The vorticity at which a superconducting disc nucleates in a non-uniform field

The linearized Ginzburg–Landau operator H = (−i∇ − A)² + 4r² acts on the continuum disc r < 1, with ∂ψ/∂r = 0 at r = 1. The field is B = 2 + 4r², so A_φ = r + r³. Which angular factor e^(imφ) has the lowest level E, and what is E?

Bounds are rounded outwards (lower ones down, upper ones up). Gaps come from the printed numbers.

The enclosed flux is Φ = r² + r⁴ quanta, and sector m has the potential (m − Φ)²/r² + 4r². Since 0 ≤ Φ ≤ 2, any m < 0 or m > 2 has a higher potential everywhere than the nearer of those two, and can't be lowest. Put x = r² and write the radial function as r^|m| f(x). For f > 0 obeying the boundary conditions, a sector's lowest level lies within the range of Hf/f (Barta). When its numerator and denominator are expanded in x^j(1 − x)^(n − j), with n the larger degree, Hf/f is a weighted mean of the ratios of their coefficients. Numerical solutions suggest separating the sectors at 3.8.

m = 0: Hf = −4x f″ − 4f′ + (5x + 2x² + x³)f, with f′(1) = 0.
  f = 5 − 4x + 2x², f′ = −4 + 4x,
  Hf/f = (16 − 7x − 10x² + 7x³ + 2x⁵)/(5 − 4x + 2x²).
The ratios are 16/5 ≈ 3.20, 73/21 ≈ 3.48, 122/36 ≈ 3.39, 95/32 ≈ 2.97, 36/15 ≈ 2.40, 8/3 ≈ 2.67, all below 3.8.

m = 1: Hf = −4x f″ − 8f′ − (2 − 3x − 2x² − x³)f, with f′(1) = −½f(1).
  f = 4 − 3x + x², f′ = −3 + 2x,
  Hf/f = (16 − 6x − 3x² + x³ − x⁴ + x⁵)/(4 − 3x + x²).
The ratios are 16/4 ≈ 4.00, 74/17 ≈ 4.35, 133/29 ≈ 4.59, 116/25 ≈ 4.64, 48/11 ≈ 4.36, 8/2 ≈ 4.00, all above 3.8.

m = 2: Hf = −4x f″ − 12f′ − (4 − x − 2x² − x³)f, with f′(1) = −f(1).
  f = 3 − 3x + x², f′ = −3 + 2x,
  Hf/f = (24 − 17x − x² − 2x³ − x⁴ + x⁵)/(3 − 3x + x²).
The ratios are 24/3 ≈ 8.00, 103/12 ≈ 8.58, 171/19 ≈ 9.00, 133/15 ≈ 8.87, 44/6 ≈ 7.33, 4/1 ≈ 4.00, all above 3.8.

So the ground state has m = 0. Polynomials fitted to flatten Hf/f about the numerical energies, checked exactly, for it and for m = 1, which lies about 1.25 higher:
degree | E ≥ | E ≤ | m = 1 level ≥ | ≤ | E's gap/splitting | seconds
3 | 2.98 | 3.22 | 4.314 | 4.383 | 0.19 | 0.009
4 | 3.092 | 3.111 | 4.3454 | 4.3511 | 0.015 | 0.01
6 | 3.10089 | 3.10110 | 4.348177 | 4.348190 | 1.7e-4 | 0.01
8 | 3.1009946 | 3.1009966 | 4.34818337 | 4.34818381 | 1.6e-6 | 0.03

The candidate sectors' lowest levels are about 3.101 (m = 0), 4.348 (m = 1) and 7.372 (m = 2).

The lowest sector as B is scaled:
factor | m | lower | upper
0.3 | 0 | 2.0269 | 2.0270
0.55 | 0 | 2.2884 | 2.2885
0.85 | 0 | 2.7860 | 2.7861
1 | 0 | 3.1009 | 3.1010
1.1 | 0 | 3.3321 | 3.3322